Valence bonds for a Heisenberg magnet on a graph of five sites and five bonds

Site i has spin sᵢ and spin vector Sᵢ (ħ = 1). Enclose the lowest level E₀ of total spin 1/2, for
  (a) H = S₁·S₂ + S₂·S₃ + S₂·S₄ + S₃·S₄ + S₄·S₅, with all spins 1/2
  (b) H = 2S₁·S₂ + 3S₂·S₃ + 3S₂·S₄ + 3S₃·S₄ + 2S₄·S₅, with all spins 1/2
  (c) H = 3S₁·S₂ + 4S₂·S₃ + 3S₂·S₄ + 4S₃·S₄ + 3S₄·S₅, with all spins 1/2
  (d) H = 3S₁·S₂ + 2S₂·S₃ + S₂·S₄ + 2S₃·S₄ + 3S₄·S₅, with all spins 1/2

Bounds, including those on percentages, are rounded outwards (lower ones down, upper ones up). Percentages come from the rounded numbers as printed.

(a) Let (i j) be the singlet ↑ᵢ↓ⱼ − ↓ᵢ↑ⱼ, and let the unpaired spin point up. A basis is a = (1 2)(3 4), b = (2 3)(4 5), c = (1 2)(4 5), d = (1 4)(2 3), e = (2 5)(3 4). The operator Tᵢⱼ = ½ − 2Sᵢ·Sⱼ is 1 minus the swap, and crossed bonds reduce by (1 3)(2 4) = (1 2)(3 4) + (1 4)(2 3) and (1 3)↑₂ = (1 2)↑₃ + (2 3)↑₁. It turns a, b, c, d, e into
  T₁₂: 2a, −c, 2c, −a, −a
  T₂₃: −d, 2b, −b, 2d, −b
  T₂₄: a + d, b + e, −a − b − d − e, a + d, b + e
  T₃₄: 2a, −e, −a, −a, 2e
  T₄₅: −c, 2b, 2c, −b, −b
Here H = 5/4 + K/2 with K = −T₁₂ − T₂₃ − T₂₄ − T₃₄ − T₄₅, and
  Ka = −5a + c
  Kb = −5b + c
  Kc = 2a + 2b − 4c + d + e
  Kd = a + b − 3d
  Ke = a + b − 3e

The characteristic polynomial is x⁵ + 20x⁴ + 154x³ + 568x² + 997x + 660 = (x + 3)(x + 4)(x + 5)(x² + 8x + 11). The lowest root is −4 − √5 ≈ −6.2361. Hence E₀ = −3/4 − √5/2 ≈ −1.8680. The best single pairing, (2 3)(4 5), has −3/2, so resonance supplies about 20% of E₀.

(b) Here H = 13/4 + K/2 with K = −2T₁₂ − 3T₂₃ − 3T₂₄ − 3T₃₄ − 2T₄₅, and
  Ka = −13a + 2c
  Kb = −13b + 2c
  Kc = 6a + 6b − 8c + 3d + 3e
  Kd = 2a + 2b − 9d
  Ke = 2a + 2b − 9e

The characteristic polynomial is x⁵ + 52x⁴ + 1046x³ + 10100x² + 46257x + 78624 = (x + 9)(x + 13)(x³ + 30x² + 269x + 672). At x = −15.26 − u, x³ + 30x² + 269x + 672 is −(u³ + 15.78u² + 52.0028u + 0.471…), which has no zero for u ≥ 0, and at x = −15.25 it has the other sign, about 0.047. The factor x + 13 vanishes at −13 and x + 9 vanishes at −9. So the lowest root lies between −15.26 and −15.25. Hence −4.38 ≤ E₀ ≤ −4.375. The best single pairing, (1 2)(3 4), has −15/4, so resonance supplies between 14% and 15% of E₀.

(c) Here H = 17/4 + K/2 with K = −3T₁₂ − 4T₂₃ − 3T₂₄ − 4T₃₄ − 3T₄₅, and
  Ka = −17a + 3c + d
  Kb = −17b + 3c + e
  Kc = 7a + 7b − 12c + 3d + 3e
  Kd = 4a + 3b − 11d
  Ke = 3a + 4b − 11e

The characteristic polynomial is x⁵ + 68x⁴ + 1780x³ + 22284x² + 132180x + 292392 = (x² + 28x + 186)(x³ + 40x² + 474x + 1572). At x = −20.98 − u, x³ + 40x² + 474x + 1572 is −(u³ + 22.94u² + 116.0812u + 0.669…), and at x = −20.97 it is about 0.49. The factor x² + 28x + 186 first vanishes at −14 − √10 ≈ −17.16. So the lowest root lies between −20.98 and −20.97. Hence −6.24 ≤ E₀ ≤ −6.235. The best single pairing, (1 2)(3 4), has −21/4, so resonance supplies between 15% and 16% of E₀.

(d) Here H = 11/4 + K/2 with K = −3T₁₂ − 2T₂₃ − T₂₄ − 2T₃₄ − 3T₄₅, and
  Ka = −11a + 3c + d
  Kb = −11b + 3c + e
  Kc = 3a + 3b − 12c + d + e
  Kd = 4a + 3b − 5d
  Ke = 3a + 4b − 5e

The characteristic polynomial is x⁵ + 44x⁴ + 724x³ + 5508x² + 19092x + 23976 = (x² + 16x + 54)(x³ + 28x² + 222x + 444). At x = −15.59 − u, x³ + 28x² + 222x + 444 is −(u³ + 18.77u² + 78.1043u + 0.753…), and at x = −15.58 it is about 0.026. The factor x² + 16x + 54 first vanishes at −8 − √10 ≈ −11.16. So the lowest root lies between −15.59 and −15.58. Hence −5.045 ≤ E₀ ≤ −5.04. The best single pairing, (1 2)(4 5), has −9/2, so resonance supplies between 10% and 11% of E₀.